Two-electron density-matrix bounds for cycloheptatriene (C₇H₈), (10e, 10o)

The model geometry is Cs, with these bond lengths in Å: C1–C2 1.35; C1–C7, C2–C3 1.44; C3–C4, C6–C7 1.34; C4–C5, C5–C6 1.50; C1–H1, C2–H2 1.08; C3–H3, C7–H8 1.08; C4–H4, C6–H7 1.08; C5–H5 1.09; C5–H6 1.09. Angles: C6–C5–C4 104°, C3–C4–C5 121°, C2–C3–C4 125°, H5–C5–C4 112°, H6–C5–C4 110°, H4–C4–C5 118°, H3–C3–C4 119°, H2–C2–C3 116°. Dihedrals: C6–C5–C4–C3 −71°, H4–C4–C5–C6 110°, H3–C3–C4–C5 −173°, H2–C2–C3–C4 −154°, C2–C3–C4–C5 about 9°, H5–C5–C4–C3 about 168°, H6–C5–C4–C3 about 47°. H is the Coulomb Hamiltonian of 10 electrons in the 10 natural orbitals of a ¹A′ CASSCF/6-31G solution, with 20 inner orbitals (12 a′, 8 a″) kept full. This finite model is defined by its integrals in double precision, and its lower bounds say nothing about the continuum.

Orbitals (Cs labels; main atomic weights):
1 (a′): σ(C4–H4, C6–H7); H4/H7 1s 44%, C4/C6 2p 39%
2 (a″): σ(C4–H4, C6–H7); H4/H7 1s 44%, C4/C6 2p 41%
3 (a′): π(C–C); C1/C2 2p 45%, C3/C7 2p 34%
4 (a″): π(C3–C4, C6–C7); C3/C7 2p 56%, C4/C6 2p 38%
5 (a′): π(C1–C2); C1/C2 2p 48%, C4/C6 2p 39%
6 (a″): π*(C–C); C1/C2 2p 45%, C4/C6 2p 43%
7 (a′): π*(C3–C4, C6–C7); C3/C7 2p 54%, C4/C6 2p 40%
8 (a″): π*(C–C); C1/C2 2p 49%, C3/C7 2p 32%
9 (a′): σ*(C4–H4, C6–H7); H4/H7 1s 54%, C4/C6 2p 24%
10 (a″): σ*(C4–H4, C6–H7); H4/H7 1s 54%, C4/C6 2p 27%

The determinant Φ with occupations |2222200000⟩ lies at −269.5779 hartree. E is H's lowest singlet eigenvalue, in millihartree (mEh) from there, and −E will be called the correlation energy. How closely does each positivity condition bound E, and what does it forbid?

Energy bounds are rounded outwards (lower ones down, upper ones up). The gaps and percentages that follow come from the printed numbers, and are rounded down where marked ≥.

⟨H⟩ is linear in the one- and two-electron density matrices (the moments), so its minimum under conditions that every state obeys is a lower bound, here certified in interval arithmetic. The minimizing moments are called the optimum. With annihilators a, occupations n = a†a and their total N, ⟨B†B⟩ ≥ 0 for any linear combination B of monomials aa (D), a†a† (Q) or a†a (G). For aaa (T1) or a†aa (T2), the three-electron terms cancel in ⟨B†B + BB†⟩ ≥ 0. The moments are spin-invariant, and obey the sum rules ⟨X(N − 10)⟩ = ⟨XS_z⟩ = 0 for X = 1 or a†a. So the 10 electrons form 15 singlet and 30 triplet pairs, as do the 10 holes. The 1,355 distinct moments fill blocks of these sizes.
operators | A′ | A″
D, Q, spin 0 | 30 | 25
D, Q, spin 1 | 20 | 25
G, spin 0 | 50 | 50
G, spin 1 | 50 | 50
T1, spin 1/2 | 165 | 165
T1, spin 3/2 | 60 | 60
T2, spin 1/2 | 500 | 500
T2, spin 3/2 | 225 | 225

H couples Φ by V = 88 mEh to a function with occupations |2221111000⟩ that lies Δ = 666 above it, so those two alone reach about Δ/2 − √(V² + Δ²/4) = −11. Full CI (9,752 ¹A′ functions) gives a state Ψ with the leading weights |2222200000⟩ 0.855, |2221111000⟩ 0.023, |2222020000⟩ 0.019, |2212110100⟩ 0.019, |2220202000⟩ 0.010, |2211201100⟩ 0.0088 and occupations 1.981, 1.981, 1.939, 1.907, 1.885, 0.121, 0.089, 0.059, 0.019, 0.019. Ψ proves E ≤ −124.262 and is numerically exact, so a lower bound's gap to that is its own slack. Among cheaper upper bounds, CISD (182 functions) gives −112.2, CISDT (1,030 functions) gives −112.8 and CISDTQ (3,328 functions) gives −123.74.

In the ladder, Pauli caps each spin orbital at one electron. An eigenvalue is the least value of a condition's mean square over B with coefficients of norm 1, and the last column has those below −10⁻⁵ of the next two conditions, at each optimum.
conditions | E ≥ | gap | gap over −E | seconds | eigenvalues
D | −6918 | 6793.738 | 5467% | 0.6 | Q −4.0, G −20
D+Pauli | −4267 | 4142.738 | 3334% | 0.8 | Q −1.0, G −7.1
DQ | −1801 | 1676.738 | 1349% | 0.7 | G −4.0, T1 −0.50
DG | −140.73 | 16.468 | 13% | 1.1 | Q −0.040, T1 −0.040
DQG | −136.47 | 12.208 | 9.8% | 1.2 | T1 −0.012, T2 −0.020
DQG+T1 | −126.92 | 2.658 | 2.1% | 3.0 | T2 −0.0034
DQG+T2 | −124.568 | 0.306 | 0.25% | 39 | –
DQG+T1+T2 | −124.568 | 0.306 | 0.25% | 38 | –

D alone lets orbital 1 [σ(C4–H4, C6–H7)] hold 4.91 electrons, and Pauli closes 39% of the D gap.

The D+Pauli optimum violates Q, for example on orbital 4 [π(C3–C4, C6–C7)]. For B = a†₄↑a†₄↓, B†B = (1−n₄↑)(1−n₄↓) = 1 − n₄↑ − n₄↓ + n₄↑n₄↓ has the mean 0.023 in Ψ, but −0.934 in that optimum. In all, Q closes 60% of the D+Pauli gap. Imposing this inequality alone gives E ≥ −4260, or 0.3% of the gain from Q.

The DQ optimum violates G, for example on orbitals 7 [π*(C3–C4, C6–C7)], 8 [π*(C–C)] and 9, 10 [σ*(C4–H4, C6–H7)]. Take B₁ = a†₈↑a₁₀↓ and B₂ = a†₇↑a₉↓.
rounded mean of | Ψ | DQ
B₁†B₁ = (1−n₈↑)n₁₀↓ = n₁₀↓ − n₈↑n₁₀↓ | 0.009 | 0.270
B₂†B₂ = (1−n₇↑)n₉↓ = n₉↓ − n₇↑n₉↓ | 0.009 | 0.021
B₁†B₂ = a†₁₀↓a₈↑a†₇↑a₉↓ = −a†₇↑a†₁₀↓a₉↓a₈↑ | 0.000 | −0.668
In the last column the cross term's size exceeds the Cauchy–Schwarz limit √(0.270×0.021) = 0.075. For B = B₁ + B₂, ⟨B†B⟩ = 0.270 + 0.021 − 2×0.668 = −1.045, against 0.018 in Ψ. In all, G closes 99.3% of the DQ gap. Imposing this 2×2 block alone gains next to nothing. All of G on these 4 orbitals gives E ≥ −1799, or 0.1% of the gain from G.

The DG optimum violates Q, for example on orbitals 4 [π(C3–C4, C6–C7)], 5 [π(C1–C2)], 6 [π*(C–C)] and 7 [π*(C3–C4, C6–C7)]. Take B₁ = a†₇↑a†₇↓, B₂ = a†₆↑a†₆↓, B₃ = a†₅↑a†₅↓ and B₄ = a†₄↑a†₄↓.
rounded mean of | Ψ | DG
B₁†B₁ = (1−n₇↑)(1−n₇↓) = 1 − n₇↑ − n₇↓ + n₇↑n₇↓ | 0.932 | 0.930
B₂†B₂ = (1−n₆↑)(1−n₆↓) = 1 − n₆↑ − n₆↓ + n₆↑n₆↓ | 0.910 | 0.920
B₃†B₃ = (1−n₅↑)(1−n₅↓) = 1 − n₅↑ − n₅↓ + n₅↑n₅↓ | 0.030 | 0.033
B₄†B₄ = (1−n₄↑)(1−n₄↓) = 1 − n₄↑ − n₄↓ + n₄↑n₄↓ | 0.023 | 0.024
B₁†B₂ = a₇↓a₇↑a†₆↑a†₆↓ = a†₆↑a†₆↓a₇↓a₇↑ | 0.015 | 0.024
B₁†B₃ = a₇↓a₇↑a†₅↑a†₅↓ = a†₅↑a†₅↓a₇↓a₇↑ | −0.054 | −0.070
B₁†B₄ = a₇↓a₇↑a†₄↑a†₄↓ = a†₄↑a†₄↓a₇↓a₇↑ | −0.104 | −0.117
B₂†B₃ = a₆↓a₆↑a†₅↑a†₅↓ = a†₅↑a†₅↓a₆↓a₆↑ | −0.137 | −0.154
B₂†B₄ = a₆↓a₆↑a†₄↑a†₄↓ = a†₄↑a†₄↓a₆↓a₆↑ | −0.067 | −0.090
B₃†B₄ = a₅↓a₅↑a†₄↑a†₄↓ = a†₄↑a†₄↓a₅↓a₅↑ | 0.015 | 0.001
For B = B₁ + B₂ + 4B₃ + 4B₄, the last column gives ⟨B†B⟩ = 0.930 + 0.920 + 16×0.033 + 16×0.024 + 2×0.024 − 8×0.070 − 8×0.117 − 8×0.154 − 8×0.090 + 32×0.001 = −0.606, against 0.304 in Ψ. In all, Q closes 26% of the DG gap. Imposing this 4×4 block alone gives E ≥ −140.68, or 1.2% of the gain from Q. All of Q on these 4 orbitals gives E ≥ −140.68, or 1.2% of that gain.

The DQG optimum violates T1, for example on orbitals 3 [π(C–C)], 4 [π(C3–C4, C6–C7)], 5 [π(C1–C2)], 6 [π*(C–C)], 7 [π*(C3–C4, C6–C7)] and 8 [π*(C–C)]. Take B₁ = a₆↑a₅↓a₅↑, B₂ = a₈↑a₅↑a₃↓ and B₃ = a₇↑a₅↑a₄↓ (braces are anticommutators).
rounded mean of | Ψ | DQG
{B₁†, B₁} = n₅↑n₅↓n₆↑ + (1−n₅↑)(1−n₅↓)(1−n₆↑) = 1 − n₅↑ − n₅↓ − n₆↑ + n₅↑n₅↓ + n₅↑n₆↑ + n₅↓n₆↑ | 0.0204 | 0.0194
{B₂†, B₂} = n₃↓n₅↑n₈↑ + (1−n₃↓)(1−n₅↑)(1−n₈↑) | 0.0157 | 0.0093
{B₃†, B₃} = n₄↓n₅↑n₇↑ + (1−n₄↓)(1−n₅↑)(1−n₇↑) | 0.0158 | 0.0055
{B₁†, B₂} = −[n₅↑ + (1−n₅↑)]a†₅↓a†₆↑a₈↑a₃↓ = −a†₅↓a†₆↑a₈↑a₃↓ | −0.0082 | −0.0063
{B₁†, B₃} = −[n₅↑ + (1−n₅↑)]a†₅↓a†₆↑a₇↑a₄↓ = −a†₅↓a†₆↑a₇↑a₄↓ | −0.0094 | −0.0049
{B₂†, B₃} = [n₅↑ + (1−n₅↑)]a†₃↓a†₈↑a₇↑a₄↓ = a†₃↓a†₈↑a₇↑a₄↓ | −0.0071 | −0.0070
For B = B₁ + 2B₂ + 2B₃, the last column gives ⟨B†B + BB†⟩ = 0.0194 + 4×0.0093 + 4×0.0055 − 4×0.0063 − 4×0.0049 − 8×0.0070 = −0.0222, against 0.0192 in Ψ. In all, T1 closes 78% of the DQG gap. Imposing this 3×3 block alone gives E ≥ −136.37, or 1.0% of the gain from T1. All of T1 on these 6 orbitals gives E ≥ −132.14, or 45% of that gain.

The DQG optimum violates T2, for example on orbitals 1, 2 [σ(C4–H4, C6–H7)], 4 [π(C3–C4, C6–C7)] and 9, 10 [σ*(C4–H4, C6–H7)]. Take B₁ = a†₄↓a₉↓a₁↑ and B₂ = a†₄↓a₁₀↓a₂↑.
rounded mean of | Ψ | DQG
{B₁†, B₁} = n₁↑(1−n₄↓)n₉↓ + (1−n₁↑)n₄↓(1−n₉↓) = n₄↓ − n₁↑n₄↓ + n₁↑n₉↓ − n₄↓n₉↓ | 0.0050 | 0.0065
{B₂†, B₂} = n₂↑(1−n₄↓)n₁₀↓ + (1−n₂↑)n₄↓(1−n₁₀↓) | 0.0050 | 0.0001
{B₁†, B₂} = [(1−n₄↓) + n₄↓]a†₁↑a†₉↓a₁₀↓a₂↑ = a†₁↑a†₉↓a₁₀↓a₂↑ | −0.0043 | −0.0041
In the last column the cross term's size exceeds the Cauchy–Schwarz limit √(0.0065×0.0001) = 0.0008. For B = B₁ + 2B₂, ⟨B†B + BB†⟩ = 0.0065 + 4×0.0001 − 4×0.0041 = −0.0095, against 0.0078 in Ψ. In all, T2 closes 97% of the DQG gap. Imposing this 2×2 block alone gains next to nothing. All of T2 on these 5 orbitals gives E ≥ −136.35, or 1.0% of the gain from T2.

T2 closes 88% of the DQG+T1 gap. Its eigenvalue −0.0034 at that optimum belongs to B = 0.52 a†₆↓a₆↑a₅↓ + 0.28 n₅↓a₅↑ + 0.28 n₆↑a₅↑ − 0.25 n₆↓a₅↑ − 0.22 a†₇↓a₆↑a₄↓ + …

The optima's moments, here and above, are uncertified. In this selection, n with no arrow counts both spins, and S is an orbital's spin.
rounded mean of | Ψ | DQG+T1+T2 | DQG+T1 | DQG | DQ
n₁, n₂ | 1.981 | 1.981 | 1.980 | 1.979 | 1.000
n₃ | 1.939 | 1.939 | 1.939 | 1.934 | 1.000
n₄ | 1.907 | 1.906 | 1.903 | 1.900 | 1.000
n₅ | 1.885 | 1.885 | 1.883 | 1.876 | 1.000
n₆ | 0.121 | 0.122 | 0.125 | 0.127 | 1.000
n₇ | 0.089 | 0.090 | 0.093 | 0.097 | 1.000
n₈ | 0.059 | 0.059 | 0.059 | 0.066 | 1.000
n₉ | 0.019 | 0.019 | 0.020 | 0.021 | 1.000
n₁₀ | 0.019 | 0.019 | 0.019 | 0.021 | 1.000
a†₆↑a†₆↓a₅↓a₅↑ | −0.137 | −0.137 | −0.139 | −0.150 | −0.030
a†₇↑a†₇↓a₄↓a₄↑ | −0.104 | −0.105 | −0.106 | −0.118 | 0.000
a†₆↑a†₆↓a₄↓a₄↑ | −0.067 | −0.067 | −0.065 | −0.082 | 0.003
S₆·S₈ | −0.018 | −0.018 | −0.017 | −0.014 | 0.050
S₆·S₇ | −0.018 | −0.018 | −0.015 | −0.005 | −0.333

So −124.568 ≤ E ≤ −124.262. CISD provably holds at least 112.2/136.47 ≥ 82.2% of the correlation energy by DQG, and 112.2/124.568 ≥ 90.0% by DQG+T1+T2.